Bounds on the spin states of two spin-3/2 ions joined by a ligand at 105°

The cluster has eight orbitals and 10 electrons, with model parameters in eV:
- ions A and B: orbitals d₁, d₂ and d₃ at ε = −8.8; U = 5, J = 0.8
- ligand L: orbitals x and y at ε = −8; U = 4, J = 0.8
Each atom has Σ εᵢnᵢ + U Σ nᵢ↑nᵢ↓, plus Kanamori's (U − 5J/2)nᵢnⱼ − 2J Sᵢ·Sⱼ + J(c†ᵢ↑c†ᵢ↓cⱼ↓cⱼ↑ + h.c.) for each pair of its orbitals. The hopping −t Σσ (c†ᵢσ cⱼσ + h.c.) has t = 1.19 for A(d₁)–L(x); t = −1.19 for B(d₁)–L(x); t = 0.91 for A(d₁)–L(y) and B(d₁)–L(y).

E(S) is this finite model's lowest energy with total spin S, measured from −53.2 eV, the rounded minimum without hopping. Which spin is lowest, and how much of the Hilbert space does a proof need?

Bounds are rounded outwards (lower ones down, upper ones up, after a tiny safety margin that can shift even round values). Differences and percentages come from the printed numbers.

Write n(s) for an atom with n electrons and spin s. The atomic multiplets used below are
- A and B: 2(1) at −15; 2(0) at −13.4; 3(3/2) at −18.6; 3(1/2) at −16.2; 4(1) at −15.6; 4(0) at −14
- L: 2(1) at −14.4; 2(0) at −12.8 and −11.2; 3(1/2) at −16; 4(0) at −16

Sort the states of spin S into classes by the multiplet on each atom, merging classes that differ by a symmetry of the bond pattern. If a state's parts have lengths xₖ, then ⟨H⟩ ≥ Σ fₖxₖ² − 2Σ τₖₗxₖxₗ, where fₖ is class k's atomic energy and τₖₗ, for l < k, is the norm of the hopping between two classes. So this comparison matrix's lowest eigenvalue bounds E(S) from below. H also conserves the parity of the electron count in each of {A(d₁), L(x), L(y), B(d₁)}, A(d₂), A(d₃), B(d₂) and B(d₃), so each parity sector can have its own matrix, and E(S) is at least the least of their bounds. Numerically a lowest state lies in (even, odd, odd, odd, odd) for S = 0 and 3. There the matrix has 13 classes for S = 0 and three classes for S = 3.

class | A L B | f | τ to earlier rows, S = 0 | τ to earlier rows, S = 3 | x² at the bound, S = 0 | true weight
1 | 3(3/2) 4(0) 3(3/2) | 0 | – | – | 0.657 | 0.744
2 | 4(1) 3(1/2) 3(3/2) | 3 | 2.12 to 1 | 2.12 to 1 | 0.290 | 0.243
3 | 3(1/2) 4(0) 3(1/2) | 4.8 | – | no such state | 0.002 | <10⁻⁵
4 | 4(1) 3(1/2) 3(1/2) | 5.4 | 2.12 to 3 | no such state | 0.009 | 0.0002
5 | 4(1) 4(0) 2(1) | 6.6 | 1.73 to 2, 1.22 to 4 | no such state | 0.017 | 0.001
6 | 4(0) 3(1/2) 3(1/2) | 7 | 2.12 to 3 | no such state | 0.0002 | <10⁻⁵
7 | 4(1) 2(1) 4(1) | 7.6 | 1.22 to 2, 1.73 to 4 | 2.12 to 2 | 0.008 | 0.004
8 | 4(1) 2(0) 4(1) | 9.2 | 1.73 to 2, 1.22 to 4 | no such state | 0.010 | 0.007
9 | 4(1) 2(1) 4(0) | 9.2 | 1.50 to 4, 1.50 to 6 | no such state | 0.0002 | <10⁻⁵
10 | 4(0) 4(0) 2(0) | 9.8 | 2.12 to 6 | no such state | <10⁻⁵ | <10⁻⁵
11 | 4(1) 2(0) 4(1) | 10.8 | 1.73 to 2, 1.22 to 4 | no such state | 0.007 | 0.0005
12 | 4(0) 2(0) 4(0) | 12.4 | 2.12 to 6 | no such state | <10⁻⁵ | <10⁻⁵
13 | 4(0) 2(0) 4(0) | 14 | 2.12 to 6 | no such state | <10⁻⁵ | <10⁻⁵

With their entries unrounded, the matrices' lowest eigenvalues are at least −1.40804 and −1.21216. Next, keep all states below a cut in f. Alone they give an upper bound. Keeping their coupling to the rest, whose own block is replaced by floors from its comparison matrix, gives a lower bound. For S = 0 the cuts keep 1, 1, 98, 478 and 898 of 1176 states. The last row is a verified diagonalization, and the others took 23 s in all.

method | E(0) | E(1) | E(2) | E(3)
classes by charge alone | ≥ −2.48184 | ≥ −2.48206 | ≥ −2.02160 | ≥ −1.26120
classes by multiplet | ≥ −1.56860 | ≥ −2.64956 | ≥ −2.28789 | ≥ −1.26120
classes by multiplet and parity | ≥ −1.40804 | ≥ −1.84378 | ≥ −1.78294 | ≥ −1.21216
cut at 1 eV | [−1.409, 0.001] | [−1.844, 0.001] | [−1.783, 0.001] | [−1.213, 0.001]
cut at 3 eV | [−1.409, 0.001] | [−1.844, 0.001] | [−1.783, 0.001] | [−1.213, 0.001]
cut at 6 eV | [−1.408, −1.095] | [−1.428, −1.095] | [−1.208, −1.095] | [−1.205, −1.095]
cut at 10 eV | [−1.20948, −1.20390] | [−1.20868, −1.20403] | [−1.20708, −1.20428] | [−1.20466, −1.20465]
cut at 16 eV | [−1.20948, −1.20947] | [−1.20868, −1.20867] | [−1.20708, −1.20707] | [−1.20466, −1.20465]
all states | [−1.209479, −1.209478] | [−1.208678, −1.208677] | [−1.207072, −1.207071] | [−1.204653, −1.204652]

For S = 0 the multiplet bound in the sector shown misses the last row's upper end by 0.198562 eV, or 16% of |E(0)|, which measures the gain from hopping. Making the true state's couplings between classes all negative changes nothing, so the slack comes from its parts not attaining the norms and floors. Finer classes needn't help: for S = 1 and 2, splitting the charge classes by multiplet lowers the bound. The ground state is a singlet, and the triplet is 0.800 to 0.802 meV higher. Given its upper bound, the rows down to the cut at 10 eV already exclude the other spins shown. Comparing the bounds by multiplet and parity with each other would wrongly favour S = 1. Successive intervals from S = 0 are in the ratio 1 : 2.00 : 3.02, where a Heisenberg coupling gives 1 : 2 : 3 and pure double exchange gives equal ones.

With every hopping scaled, the bound by multiplet and parity and a numerical eigenvector give these brackets.

factor | E(0) | E(1) | E(2) | E(3) | width/|E(0)|
0.25 | [−0.0931, −0.0917] | [−0.0953, −0.0917] | [−0.0955, −0.0917] | [−0.09182, −0.09174] | 1.5%
0.5 | [−0.368, −0.349] | [−0.402, −0.349] | [−0.404, −0.348] | [−0.34972, −0.34880] | 5.4%
1.5 | [−3.009, −2.339] | [−4.912, −2.335] | [−3.887, −2.328] | [−2.338, −2.317] | 29%
2 | [−5.373, −3.617] | [−8.784, −3.608] | [−6.273, −3.591] | [−3.597, −3.562] | 49%